A sum of squares for the cluster model in a field on a triangle

Each site has a spin ½ with Pauli matrices X, Y, Z, and a string is a product of these. Enclose the lowest eigenvalue E₀ of
  (a) H = −X₁Z₂Z₃ − Z₁X₂Z₃ − Z₁Z₂X₃ − X₁ − X₂ − X₃
  (b) H = −2X₁Z₂Z₃ − Z₁X₂Z₃ − Z₁Z₂X₃ − 2X₁ − X₂ − X₃

Bounds are rounded outwards (lower ones down, upper ones up). Unless stated otherwise, percentages come from the rounded numbers as printed.

(a) Giving each term its own lowest eigenvalue, E₀ ≥ −6. The aim is to write the energy as a constant plus squares A†A, whose means cannot be negative. H is unchanged by the site permutations (1 2 3) and (1 2). Average the ground state over the group that these generate, and write ≃ between operators that then have equal means. Then H ≃ −3Z₁Z₂X₃ − 3X₁. In A†A, two strings with real coefficients leave a cross term only if they commute, and a relative factor i reverses that. Take
  A₁ = 8 − 6X₁Z₂Z₃ − 8X₁ − 4Z₁Z₂ − 4Z₁Z₃ + 9Z₂Z₃
    A₁² = 277 − 240X₁Z₂Z₃ − 236X₁ − 136Z₁Z₂ − 136Z₁Z₃ + 272Z₂Z₃ ≃ 277 − 240Z₁Z₂X₃ − 236X₁
Let W = A₁², and compare it with the energy term by term:
operator | coefficient in W | in 80H
Z₁Z₂X₃ | −240 | −240
X₁ | −236 | −240
1 | 277 | 0
So 80H ≃ W − 277 − 4X₁. As ⟨W⟩ ≥ 0 and no string's mean exceeds 1 in size, E₀ ≥ (−277 − 4)/80 = −3.5125.

For an upper bound, take the state (unnormalized, with Z = 1 on ↑):
  5|↑↑↑⟩ + 3|↑↑↓⟩ + 3|↑↓↑⟩ + 3|↓↑↑⟩ on sites 1, 2 and 3, with ⟨X₁⟩ = ⟨X₂⟩ = ⟨X₃⟩ = ⟨X₁Z₂Z₃⟩ = ⟨Z₁X₂Z₃⟩ = ⟨Z₁Z₂X₃⟩ = 15/26
This gives ⟨H⟩ = −15/26 − 15/26 − 15/26 − 15/26 − 15/26 − 15/26 = −45/13 ≤ −3.4615.

Hence −3.5125 ≤ E₀ ≤ −3.4615, a gap of 1.5% of the trial energy's depth below the spectrum's mean (at 0). Numerically (uncertified) E₀ ≈ −3.4641, so the lower bound has 95% of the slack.

(b) Term by term, E₀ ≥ −8. H is unchanged by the site permutation (2 3). Average the ground state over the group that this generates, and write ≃ between operators that then have equal means. Then H ≃ −2X₁Z₂Z₃ − 2Z₁Z₂X₃ − 2X₁ − 2X₂. Take
  A₁ = 5Z₁ − 4iY₁ + iY₂ − iZ₁Y₂Z₃ − Z₁X₂ − 2Z₂X₃ − X₂Z₃
    A₁†A₁ = 49 − 40X₁ − 10X₂ − 20Z₁Z₂X₃ − 10Z₁X₂Z₃ − 8Y₁Y₂ + 8X₁X₂ − 4X₂X₃ + 4Y₂Y₃ ≃ 49 − 40X₁ − 10X₂ − 30Z₁Z₂X₃ − 8Y₁Y₂ + 8X₁X₂ − 4X₂X₃ + 4Y₂Y₃
  A₂ = 5Z₃ + iY₂ − 2iY₃ − iZ₁Z₂Y₃ − 4X₁Z₂ − Z₁X₃ − X₂Z₃
    A₂†A₂ = 49 − 20X₃ − 10Z₁Z₂X₃ − 40X₁Z₂Z₃ − 10X₂ − 4Y₂Y₃ − 8X₁X₂ + 4Z₁Z₂ − 4Z₁Z₃ + 4X₂X₃ + 8Y₁Y₃ ≃ 49 − 30X₂ − 10Z₁Z₂X₃ − 40X₁Z₂Z₃ − 4Y₂Y₃ − 8X₁X₂ + 4X₂X₃ + 8Y₁Y₂
Let W = A₁†A₁ + A₂†A₂:
operator | in W | in 20H
X₁Z₂Z₃ | −40 | −40
Z₁Z₂X₃ | −30 − 10 = −40 | −40
X₁ | −40 | −40
X₂ | −10 − 30 = −40 | −40
Y₁Y₂ | −8 + 8 = 0 | 0
X₁X₂ | 8 − 8 = 0 | 0
X₂X₃ | −4 + 4 = 0 | 0
Y₂Y₃ | 4 − 4 = 0 | 0
1 | 49 + 49 = 98 | 0
So 20H ≃ W − 98. As ⟨W⟩ ≥ 0, E₀ ≥ −49/10 = −4.9.

For an upper bound, take the state:
  5|↑↑↑⟩ + 2|↑↑↓⟩ + 2|↑↓↑⟩ + 4|↓↑↑⟩ on sites 1, 2 and 3, with ⟨X₁⟩ = ⟨X₁Z₂Z₃⟩ = 40/49, ⟨X₂⟩ = ⟨X₃⟩ = ⟨Z₁X₂Z₃⟩ = ⟨Z₁Z₂X₃⟩ = 20/49
This gives ⟨H⟩ = −2·(40/49) − 20/49 − 20/49 − 2·(40/49) − 20/49 − 20/49 = −240/49 ≤ −4.8979.

Hence −4.9 ≤ E₀ ≤ −4.8979, a gap of 0.043% of the trial energy's depth below the spectrum's mean (at 0). Numerically E₀ ≈ −4.89898, so the upper bound has 51% of the slack. Of the unrounded lower bound's slack in the ground state, in shares rounded to add up, the squares in turn hold 50%, 50%.